A rotor, row by row in Fourier space

(a) A particle on a ring has H = (p − 1/4)² + V on 2π-periodic functions, with p = −i d/dθ and V = −cos θ − 2 cos 2θ. Enclose its lowest energy E₀.
(b) As in (a), with V = −cos θ − 4 cos 2θ.

Bounds are rounded outwards (lower ones down, upper ones up). Gaps and percentages come from the rounded numbers as printed.

(a) On e^(inθ), H has the diagonal dₙ = (n − 1/4)², with −1/2 at distance 1 and −1 at distance 2. For weights wₙ > 0, 2|ab| ≤ ta² + b²/t with t = wₘ/wₙ on each link shows that H ≥ E if (dₙ − E)wₙ ≥ Σ|Hₙₘ|wₘ, summed over m ≠ n, in every row. Start from w = 1 and raise the weights to the least integers that work.

For E = −3/2 the weights are 2, 3, 5, 4, 2 at n = −2, …, 2:
  n = −2: (105/16)·2 = 105/8 ≥ (1/2)(1 + 3) + (1 + 5) = 8
  n = −1: (49/16)·3 = 147/16 ≥ (1/2)(2 + 5) + (1 + 4) = 17/2
  n = 0: (25/16)·5 = 125/16 ≥ (1/2)(3 + 4) + (2 + 2) = 15/2
  n = 1: (33/16)·4 = 33/4 ≥ (1/2)(5 + 2) + (3 + 1) = 15/2
  n = 2: (73/16)·2 = 73/8 ≥ (1/2)(4 + 1) + (5 + 1) = 17/2
Further out w = 1, the left side is at least 145/16 and the right at most 13/2. So E₀ ≥ −3/2 = −1.5.

For E = −6/5 the weights are 2, 6, 15, 28, 22, 10, 4 at n = −3, …, 3:
  n = −3: (941/80)·2 = 941/40 ≥ (1/2)(1 + 6) + (1 + 15) = 39/2
  n = −2: (501/80)·6 = 1503/40 ≥ (1/2)(2 + 15) + (1 + 28) = 75/2
  n = −1: (221/80)·15 = 663/16 ≥ (1/2)(6 + 28) + (2 + 22) = 41
  n = 0: (101/80)·28 = 707/20 ≥ (1/2)(15 + 22) + (6 + 10) = 69/2
  n = 1: (141/80)·22 = 1551/40 ≥ (1/2)(28 + 10) + (15 + 4) = 38
  n = 2: (341/80)·10 = 341/8 ≥ (1/2)(22 + 4) + (28 + 1) = 42
  n = 3: (701/80)·4 = 701/20 ≥ (1/2)(10 + 1) + (22 + 1) = 57/2
Further out w = 1, the left side is at least 1221/80 and the right at most 27/2. So E₀ ≥ −6/5 = −1.2.

The amplitudes 1, 3, 7, 14, 11, 5, 2 from n = −3 give E₀ ≤ [169/16 + 729/16 + 1225/16 + 49/4 + 1089/16 + 1225/16 + 121/4 − (3 + 21 + 98 + 154 + 55 + 10) − 2(7 + 42 + 77 + 70 + 22)]/(1 + 9 + 49 + 196 + 121 + 25 + 4) = −1463/1296 < −1.128.

So −1.200 ≤ E₀ ≤ −1.128, a gap of 3.9% of the zero-point energy (1.86). Numerically (uncertified) E₀ ≈ −1.1445. On the same scale the lower bounds −1.500 and −1.200 miss it by 19% and 3.0%, and the upper by 0.89%.

(b) On e^(inθ), H has the diagonal dₙ = (n − 1/4)², with −1/2 at distance 1 and −2 at distance 2.

For E = −3 the weights are 2, 3, 5, 4, 3, 2 at n = −2, …, 3:
  n = −2: (129/16)·2 = 129/8 ≥ (1/2)(1 + 3) + 2(1 + 5) = 14
  n = −1: (73/16)·3 = 219/16 ≥ (1/2)(2 + 5) + 2(1 + 4) = 27/2
  n = 0: (49/16)·5 = 245/16 ≥ (1/2)(3 + 4) + 2(2 + 3) = 27/2
  n = 1: (57/16)·4 = 57/4 ≥ (1/2)(5 + 3) + 2(3 + 2) = 14
  n = 2: (97/16)·3 = 291/16 ≥ (1/2)(4 + 2) + 2(5 + 1) = 15
  n = 3: (169/16)·2 = 169/8 ≥ (1/2)(3 + 1) + 2(4 + 1) = 12
Further out w = 1, the left side is at least 217/16 and the right at most 19/2. So E₀ ≥ −3.

For E = −12/5 the weights are 2, 5, 13, 26, 38, 33, 19, 8, 3 at n = −4, …, 4:
  n = −4: (1637/80)·2 = 1637/40 ≥ (1/2)(1 + 5) + 2(1 + 13) = 31
  n = −3: (1037/80)·5 = 1037/16 ≥ (1/2)(2 + 13) + 2(1 + 26) = 123/2
  n = −2: (597/80)·13 = 7761/80 ≥ (1/2)(5 + 26) + 2(2 + 38) = 191/2
  n = −1: (317/80)·26 = 4121/40 ≥ (1/2)(13 + 38) + 2(5 + 33) = 203/2
  n = 0: (197/80)·38 = 3743/40 ≥ (1/2)(26 + 33) + 2(13 + 19) = 187/2
  n = 1: (237/80)·33 = 7821/80 ≥ (1/2)(38 + 19) + 2(26 + 8) = 193/2
  n = 2: (437/80)·19 = 8303/80 ≥ (1/2)(33 + 8) + 2(38 + 3) = 205/2
  n = 3: (797/80)·8 = 797/10 ≥ (1/2)(19 + 3) + 2(33 + 1) = 79
  n = 4: (1317/80)·3 = 3951/80 ≥ (1/2)(8 + 1) + 2(19 + 1) = 89/2
Further out w = 1, the left side is at least 1997/80 and the right at most 20. So E₀ ≥ −12/5 = −2.4.

The amplitudes 1, 3, 7, 10, 9, 5, 2, 1 from n = −3 give E₀ ≤ [169/16 + 729/16 + 1225/16 + 25/4 + 729/16 + 1225/16 + 121/4 + 225/16 − (3 + 21 + 70 + 90 + 45 + 10 + 2) − 4(7 + 30 + 63 + 50 + 18 + 5)]/(1 + 9 + 49 + 100 + 81 + 25 + 4 + 1) = −5021/2160 < −2.324.

So −2.400 ≤ E₀ ≤ −2.324, a gap of 2.9% of the zero-point energy (2.65). Numerically (uncertified) E₀ ≈ −2.3499. On the same scale the lower bounds −3.000 and −2.400 miss it by 25% and 1.9%, and the upper by 0.98%.